O(4) quantum rotors on the triangular bilayer

Each site of the infinite triangular bilayer (one layer directly above the other) has a unit vector n with 4 components, whose squared angular momentum L² has levels l(l + 2). A site has 6 in-plane bonds and 1 interlayer bond.
H = ½ Σ L_i² − (2/3) Σ_in-plane n_i·n_j − (4/3) Σ_interlayer n_i·n_j.
Bound the ground-state energy per site, e.

Bounds are rounded outwards (lower ones down, upper ones up). Gaps come from the printed bounds.

Write the coupling as −(8/3)n·γn, where the matrix γ has 1/8 on in-plane bonds and 1/4 on interlayer bonds. Then −1 ≤ γ ≤ 1, and dropping L² gives e ≥ −8/3. Next give each bond the share |γ_ij| of its ends' kinetic energy. Its ground state is rotation invariant, and there it is |γ_ij| times the pendulum L² − (16/3) cos θ, with cos θ = n_i·n_j, which is tridiagonal on the zonal harmonics C_l, since cos θ C_l = ((l + 2)C_(l+1) + l C_(l−1))/(2l + 2). Its off-diagonal entries are negative, so putting any positive numbers in place of the C_l bounds it by the least ratio of a row's value to its C_l. Successive ratios C_l/C_(l−1) = 0.333, 0.193, 0.149, 1, 1, … give at least −1.777. The shares add up to ½ per site, so e ≥ −0.889.

Completing a square gives L_i² ≥ div F_i − F_i² for any tangent field F_i. For a matrix B = b(γ), let F_i be the part of (Bn)_i tangent to the sphere, and s = n_i·(Bn)_i. Then L_i² ≥ 3(B_ii − s) + s² − (Bn)_i², and s² − 3s ≥ −9/4. What is left of H is a quadratic form in unit vectors, which its extreme eigenvalue bounds, so
e ≥ (3/2) tr b − 9/8 − ½ max(b² + (16/3)γ),
with the trace taken per site and the maximum over −1 ≤ γ ≤ 1. Closed walks, with steps u = 1/8 and v = 1/4, give tr γ² = 6u² + v² = 5/32, tr γ³ = 12u³ = 3/128, tr γ⁴ = 90u⁴ + 36u²v² + v⁴ = 125/2048, tr γ⁵ = 360u⁵ + 120u³v² = 105/4096 and tr γ⁶ = 2040u⁶ + 1350u⁴v² + 90u²v⁴ + v⁶ = 559/16384, while tr γ = 0.
b = 2.18 − 1.22γ has tr b = 2.18 and b² + (16/3)γ = 4.7524 + (53/3750)γ + 1.4884γ² ≤ 6.255, so e ≥ −0.983.
b = 2.34 − 1.25γ − 0.67γ² has tr b ≈ 2.23531 and b² + (16/3)γ = 5.4756 − (31/60)γ − 1.5731γ² + 1.675γ³ + 0.4489γ⁴ ≤ 5.513, so e ≥ −0.529.
b = 2.33 − 1.16γ − 0.54γ² − 0.32γ³ has tr b ≈ 2.23813 and b² + (16/3)γ = 5.4289 − (271/3750)γ − 1.1708γ² − 0.2384γ³ + 1.034γ⁴ + 0.3456γ⁵ + 0.1024γ⁶ ≤ 5.431, so e ≥ −0.484.
The spherical model's b = √(16/3 − (16/3)γ) has tr b ≥ 2.2473 by Gauss quadrature, so e ≥ −0.421, which is the spin-wave energy less 9/8.

From above, independent rotors with |ψ|² = exp(κ cos θ) have ⟨cos θ⟩ = m(κ) = I₂(κ)/I₁(κ) and energy (3/8)κm − (8/3)m². At κ = 3, m = 0.5679 and e ≤ −0.221. The bound from a Jastrow state, |ψ|² = exp(−0.51 × potential energy), is only −0.137.

The table collects the lower bounds, by the degree of b. Gaps to −0.221 are relative to the best trial state's |e|, 0.221.
method | e ≥ | gap | seconds
single bonds | −0.889 | 302% | –
degree 1 | −0.983 | 345% | 0.005
degree 2 | −0.529 | 139% | 0.009
degree 3 | −0.484 | 119% | 0.01
degree 5 | −0.440 | 99% | 0.02
degree 8 | −0.426 | 93% | 0.1
square root | −0.421 | 90% | 0.2
So −0.421 ≤ e ≤ −0.221. Second-order perturbation theory gives −(3 × 4/9 + 1/2 × 16/9)/12 ≈ −0.185, above a trial state. Spin waves give −8/3 + 3/2 × 2.247 ≈ 0.70, above a trial state.

With the coupling scaled, and the better lower bound's gap relative to the size of the upper bound:
factor | e ≥ (bonds) | e ≥ (square root) | e ≤ | state | gap
1/8 | −0.01841 | −0.00396 | −0.00287 | Jastrow | 38%
1/4 | −0.0720 | −0.0164 | −0.0112 | Jastrow | 46%
1/2 | −0.269 | −0.073 | −0.041 | Jastrow | 78%
2 | −2.538 | −1.691 | −1.413 | product | 20%
4 | −6.44 | −5.05 | −4.70 | product | 7.4%
16 | −33.56 | −30.31 | −29.75 | product | 1.9%